Coupled CH₃ and CD₃ tops in acetone cyanohydrin

In acetone cyanohydrin (SMILES CC(C)(O)C#N), with the dihedral C(also bonded to N)–C–O–H near 65°, top 1 is a CH₃ on C and top 2 a CD₃ on C. Let φᵢ be top i's angle from the potential's minimum, right-handed about the bond that points out to it. With pᵢ = −i∂/∂φᵢ, yᵢ = 1 − cos 3φᵢ and sᵢ = sin 3φᵢ, the model on the torus is, in cm⁻¹,

H = 5.33p₁² + 2.72p₂² − 0.06p₁p₂ + 711y₁ + 643y₂ + 88y₁y₂ − 102s₁s₂.

The potential was fitted to MP2/def2-TZVP energies of relaxed structures (rms error 9 cm⁻¹), and the kinetic terms come from the moments of inertia; the rounded numbers define H. Each pᵢ is conserved modulo 3. Let E(σ₁,σ₂) be the lowest level with pᵢ ≡ σᵢ, and bound E(0,0), E(1,0), E(0,1), E(1,1) and E(1,−1) well enough to order them. All claims are about this model, not about experiment.

Bounds, including derived ones and the separated tops' levels, are rounded outwards (lower ones down, upper ones up), unless marked ≈. The percentage comes from the printed numbers.

First separate the tops, using −0.06p₁p₂ ≥ −0.03(p₁² + p₂²), 88y₁y₂ ≥ 0 and −102s₁s₂ ≥ −51(s₁² + s₂²). Then H ≥ h₁ + h₂, with h₁ = 5.3p₁² + 711y₁ − 51s₁² and h₂ = 2.69p₂² + 643y₂ − 51s₂². Plane waves with a bounded tail give their two lowest levels from below: h₁ has 118.847 and 352.756 for σ = 0, and 118.847 and 352.756 for σ = ±1; h₂ has 80.188 and 238.915 for σ = 0, and 80.188 and 238.915 for σ = ±1. The sum of the two tops' lowest levels bounds a sector's lowest level. The smaller sum with one top excited, β, bounds its next level.

In every sector the separable bound is 199.035, and β = 357.762.

Against the upper bound E(0,0) ≤ 214.800506 found below, this is 15.8 too low (7.4% of E(0,0), in 400 ms), whereas the product state closest to the last Ritz vector below gives E(0,0) ≤ 215.24, 0.44 higher. Switching on one coupling at a time (uncertified), −0.06p₁p₂ moves the level by −0.0016 and leaves a slack of 0.82; 88y₁y₂ moves the level by 0.55 and leaves a slack of 0.55; −102s₁s₂ moves the level by −0.49 and leaves a slack of 14.

In waves with pᵢ = σᵢ + 3kᵢ, the diagonal is the kinetic energy plus 1442, and the elements for a step in (p₁, p₂) are −399.5 for ±(3, 0), −365.5 for ±(0, 3), 47.5 for ±(3, 3) and −3.5 for ±(3, −3). Keep |kᵢ| ≤ M. The Ritz vector's mean and variance, evaluated exactly, go into Temple's inequality with β. In the table it first beats the separable bound at M = 4, where it is 215.484 − 747.40/(357.762 − 215.484) ≈ 210.23 for E(0,0). Differences between sectors are taken before the levels' bounds are rounded.

M | E(0,0) | E(1,0) − E(0,0) | E(0,1) − E(0,0) | E(1,1) − E(1,−1) | time
1 | no bound | no bound | no bound | no bound | –
2 | [−32, 260] | [−304, 294] | [−298, 293] | [−315, 315] | 20 ms
3 | [179, 222] | [−45, 43] | [−44, 43] | [−48, 48] | 30 ms
4 | [210.2, 215.5] | [−6, 6] | [−6, 6] | [−7, 7] | 50 ms
5 | [214.41, 214.85] | [−0.48, 0.44] | [−0.55, 0.46] | [−0.7, 0.7] | 80 ms
6 | [214.779, 214.803] | [−0.025, 0.024] | [−0.034, 0.025] | [−0.037, 0.037] | 100 ms
7 | [214.79974, 214.80057] | [−0.0009, 0.0009] | [−0.0014, 0.0009] | [−0.0015, 0.0015] | 100 ms
8 | [214.800487, 214.800507] | [−2.0×10⁻⁵, 2.1×10⁻⁵] | [−3.7×10⁻⁵, 2.1×10⁻⁵] | [−3.9×10⁻⁵, 3.9×10⁻⁵] | 200 ms
9 | [214.800505, 214.800506] | [0.58×10⁻⁶, 1.25×10⁻⁶] | [−7×10⁻⁷, 4×10⁻⁷] | [−8×10⁻⁷, 8×10⁻⁷] | 400 ms
10 | [214.800505, 214.800506] | [9.120×10⁻⁷, 9.200×10⁻⁷] | [−9×10⁻⁹, 5×10⁻⁹] | [−10×10⁻⁹, 10×10⁻⁹] | 300 ms
11 | [214.800505, 214.800506] | [9.1595×10⁻⁷, 9.1602×10⁻⁷] | [4.2×10⁻¹⁰, 5.5×10⁻¹⁰] | [−9×10⁻¹¹, 9×10⁻¹¹] | 500 ms
12 | [214.800505, 214.800506] | [9.1598×10⁻⁷, 9.1599×10⁻⁷] | [5.0698×10⁻¹⁰, 5.0782×10⁻¹⁰] | [−7×10⁻¹³, 7×10⁻¹³] | 600 ms
13 | [214.800505, 214.800506] | [9.1598×10⁻⁷, 9.1599×10⁻⁷] | [5.0758×10⁻¹⁰, 5.0759×10⁻¹⁰] | [−3.3×10⁻¹⁵, 3.3×10⁻¹⁵] | 900 ms

The sign of E(1,0) − E(0,0) is fixed at M = 9, the sign of E(0,1) − E(0,0) is fixed at M = 11 and the sign of E(1,1) − E(1,−1) stays open. The splitting E(1,0) − E(0,0) is 27.460 to 27.461 kHz. For independent tops the splittings would add; here the mean of E(1,±1) departs from that by an amount in [−4.3×10⁻¹⁵, 4.3×10⁻¹⁵].

Gaps and ratios use the printed bounds unless stated. Intermediate decimals and uncertified values are each rounded from full precision. The conclusions use the row M = 13.